Rydberg blockade on a 7-site fragment of the body-centred cubic lattice, at detuning Δ = 0

Among 7 atoms, the blockaded pairs are 1–5, 2–5, 2–6, 3–6, 4–5, 4–6, 5–7, 6–7. No such pair may be doubly excited. In units of half the Rabi frequency, H = −Σ σˣᵢ − Δk on the allowed configurations, where k counts excited atoms and Δ = 0. Bound the lowest energy E₀.

Bounds, including those on Hψ/ψ, ⟨k⟩ and the cliques' levels, are rounded outwards (lower ones down, upper ones up). Widths come from the printed bounds.

Keeping the blockade only inside the cliques {1,5}, {2}, {3,6}, {4}, {7} enlarges the space, which can only lower the energy. Each clique is then a superatom whose drive grows as √size, with lowest level −√2 > −1.415 and −√1 = −1, so E₀ ≥ −2×1.415 − 3×1 = −5.83.

Off-diagonal elements are ≤ 0, so E₀ ≥ min Hψ/ψ for any ψ > 0 (Barta). The N(k) configurations with k excitations leave at most F(k) atoms free to be excited. Take ψ = 0.85ᵏ. Then Hψ/ψ (last column) is lowest for an excited set that leaves the most free:
k | N | such a set | its free atoms | F | −k/0.85 − 0.85F ≥
0 | 1 | {} | {1…7} | 7 | −5.95
1 | 7 | {1} | {2,3,4,6,7} | 5 | −5.43
2 | 13 | {1,2} | {3,4,7} | 3 | −4.91
3 | 10 | {1,2,3} | {4,7} | 2 | −5.23
4 | 5 | {1,2,3,4} | {7} | 1 | −5.56
5 | 1 | {1,2,3,4,7} | {} | 0 | −5.89
So this ψ gives E₀ ≥ −5.95. From above, ψ = 1ᵏ weights the rows by N×1ᵏ ≈ 1, 7, 13, 10, 5, 1. The unrounded weights give ⟨k⟩ ≥ 2.378, so E₀ ≤ −(2/1)⟨k⟩ ≤ −4.75.

Now let ψ be any function of k. Barta gives E₀ ≥ −5.24 if every ratio r(k) = ψ(k+1)/ψ(k) has F(k)r(k) ≤ 5.24 − k/r(k−1). Rounding each down:
  r(0) = 5.24/7 → 0.748
  r(1) = (5.24 − 1/0.748)/5 → 0.78
  r(2) = (5.24 − 2/0.78)/3 → 0.891
  r(3) = (5.24 − 3/0.891)/2 → 0.936
  r(4) = (5.24 − 4/0.936)/1 → 0.966
and finally 5.24 − 5/0.966 ≈ 0.064 ≥ 0. This is a tridiagonal eigenproblem with squared off-diagonals (k+1)F(k) = 7, 10, 9, 8, 5. Rayleigh's upper bound replaces F(k) by its mean (k+1)N(k+1)/N(k), giving 7, 2²×13/7 ≈ 7.43, 3²×10/13 ≈ 6.92, 4²×5/10 ≈ 8.00, 5²×1/5 ≈ 5.00.

Or each excited atom brings its own factor:
atoms | neighbours | factor | true occupation ≈
1, 3 | 1: {5} | 0.93 | 0.49
2, 4, 7 | 2: {5,6} | 0.93 | 0.48
5, 6 | 5: {1,2,4,7} | 0.37 | 0.01
Of the 37 configurations, none is worse than the first of these three:
  {5,6} excited, none free: −2/0.37 ≥ −5.406
  none excited, all free: −5×0.93 − 2×0.37 ≥ −5.390
  {1,2,3,4,7} excited, none free: −5/0.93 ≥ −5.377
So E₀ ≥ −5.406, against −5.95 with one factor.

Barta's and Rayleigh's bounds, each optimized separately, with parameters counted after symmetry and widths relative to the 5.0366 that driving provably gains:
  ψ(k), from the two tridiagonal eigenvalues (5 parameters): [−5.2365, −4.8041], 8.6%
  a factor per excited atom (3 parameters): [−5.3852, −5.0344], 7.0%
  × a function of k (7 parameters): [−5.1002, −5.0358], 1.3%
  × a factor per free atom (9 parameters): [−5.0588, −5.0366], 0.44%
  × second-neighbour pair factors (11 parameters): [−5.0405, −5.0366], 0.077%
  eigenvector (all 37 configurations): [−5.0367, −5.0366]

Eigenvectors also give E₀ ≥ −4.4771 at Δ = −0.25 and −5.6836 at 0.25. By concavity in Δ, the ground state's ⟨k⟩ lies between 4(5.0366 − 4.4771) = 2.238 and 4(5.6836 − 5.0366) = 2.588.